The best shape of cluster for the extended Hubbard model on the Cairo pentagonal lattice at n = 1/4

Spin-½ electrons move on an infinite two-dimensional lattice with sites A, B, C, D, E and F in each cell. Each cell's bonds, with the far end's cell offset in brackets, are of two types:
  α: A–C, A–E, B–D, B–E, B–F(1,0), D–A(1,0), B–C(0,1), F–A(0,1)
  β: C–D, E–F
Coordination numbers are 4 for A and B, and 3 for C, D, E and F.

  H = Σ_bonds [−t T_ij + V n_i n_j] + Σ_sites U d_i,

with T_ij = Σ_σ (c†_iσ c_jσ + h.c.), n_i = n_i↑ + n_i↓ and d_i = n_i↑ n_i↓. Here t = 1, V = 1.5 and U = 2. There are n = 1/4 electrons per site, or 3/2 per cell, and e is the ground-state energy per site.

Which of these clusters of four sites gives the highest lower bound on e? Sites are named by position, so B10 is site B of cell (1,0).
  (a) A00 B00 C00 D00
  (b) A00 B00 E00 F00
  (c) A00 C00 D00 E00

Bounds are rounded outwards (lower ones down, upper ones up), and a tiny safety margin can shift even round values. Gaps come from the printed numbers.

Averaging a ground state over the lattice's symmetries keeps its energy and gives equivalent terms equal means. The equivalent sites are A ~ B and C ~ D ~ E ~ F. So if a cluster operator h has the same total coefficient, for each type of term, as one cell of H − μ Σ n_i, then 6e − 1.5μ = ⟨h⟩, which is at least the lowest level λ of h over all sectors of particle number and Sᶻ. Each bound has its own best μ, and a cluster's means refer to a mixture of the lowest states of h with the right density. A cell has eight α bonds and two β bonds, so with the sites numbered as listed, equal weights are:
cluster | bonds | shape | weight of a bond (α, β) | of a site (A, C)
(a) | α 13 24, β 34 | path | 4, 2 | 1, 2
(b) | α 13 23, β 34 | star | 4, 2 | 1, 2
(c) | α 12 14, β 23 | path | 4, 2 | 2, 4/3

Upper bounds come from trial states. Uncorrelated sites, filled at random so as to minimize just the on-site terms, have energy 0.15625. A Hartree–Fock state with no appreciable local spins and about equal densities on equivalent sites gives e ≤ −0.5661. Separate strips holding 9/10 of the bonds, in matrix-product states of bond dimension 120, give e ≤ −0.5477. A gap is the distance from a lower bound to −0.5661, relative to the energy 0.15625 + 0.5661 ≈ 0.7224 gained over the uncorrelated sites.

Each bound is at its best μ. N lists the particle numbers in one optimal mixture, with uncertified probabilities.
cluster | equal weights | optimized weights | gap | N | seconds
(a) | −0.8340 | −0.8340 | 37% | 1 (0.98), 2 (0.02) | <0.1
(b) | −0.9960 | −0.8334 | 37% | 1 | <0.1
(c) | −0.9094 | −0.8431 | 38% | 0 (0.03), 1 (0.97) | <0.1

Cluster (b) is best after optimization, while with equal weights (a) is best. Reweighting helps (b) most, by 0.1626.

The weights of (c), at μ = −3.37, round to
  h = −4.12 T_12 − 3.88 T_14 − 2 T_23 + 4 d_1 + 2.66 d_2 + 2.67 d_3 + 2.67 d_4 + 6 n_1 n_2 + 6 n_1 n_4 + 3 n_2 n_3 + 6.74 n_1 + 6.89 n_2 + 2 n_3 + 4.59 n_4.
With 0, 1, 2, … electrons the lowest levels are about 0.000, −0.004, 1.78, 6.30, 12.09, 26.17, 42.25, 75.11, 112.44. The proved minimum gives e ≥ [−0.0036 − 3.37 × 1.5]/6 = −0.8431.

For (b), at μ = −2, h is the sum over rows of the coefficient times the average of the operators.
operators | equal share | mean at equal shares (uncertified) | optimized coefficient, rounded
d_i on C, D, E and F, total 8:
  d_3 | 1/2 | 0.003 | 4
  d_4 | 1/2 | 0.00004 | 4
n_i on C, D, E and F, total 8:
  n_3 | 1/2 | 0.44 | 8
  n_4 | 1/2 | 0.04 | 0
The terms that leave no choice add −8(T_13 + T_23)/2 − 2 T_34 + 4(d_1 + d_2)/2 + 12(n_1 n_3 + n_2 n_3)/2 + 3 n_3 n_4 + 4(n_1 + n_2)/2.
The levels are about 0.00, −2.000, −1.972, 0.38, 4.57, 9.00, 13.55, 52.71, 96.00. The proved minimum gives e ≥ [−2.0001 − 2 × 1.5]/6 ≥ −0.8334. Equal weights let ⟨n_3⟩ exceed ⟨n_4⟩ by 0.40, and the optimum brings both to about 0.25.

The gap 0.2673 of (b) splits among the terms of H by the difference of their uncertified means:
term | coefficient per site | mean in the bound | in the best trial state | part of the gap
T_ij on α bonds | −4/3 | 0.500 | 0.433 | 0.089
T_ij on β bonds | −1/3 | 0.500 | 0.377 | 0.041
d_i on A and B | 2/3 | 0.000 | 0.022 | 0.015
d_i on C, D, E and F | 4/3 | 0.000 | 0.013 | 0.017
n_i n_j on α bonds | 2 | 0.000 | 0.044 | 0.088
n_i n_j on β bonds | 0.5 | 0.000 | 0.033 | 0.017

Two shapes can share H, each adding its own λ. Pairing (b) with (a) or (c) gains nothing at this precision.

Result: −0.8334 ≤ e ≤ −0.5661, a gap of 37%. The lower bound comes from cluster (b), as worked above.

With U and V set to zero, the optimized bounds become (a) −0.8431, (b) −0.8431 and (c) −0.8431, so now (a), (b) and (c) tie for best.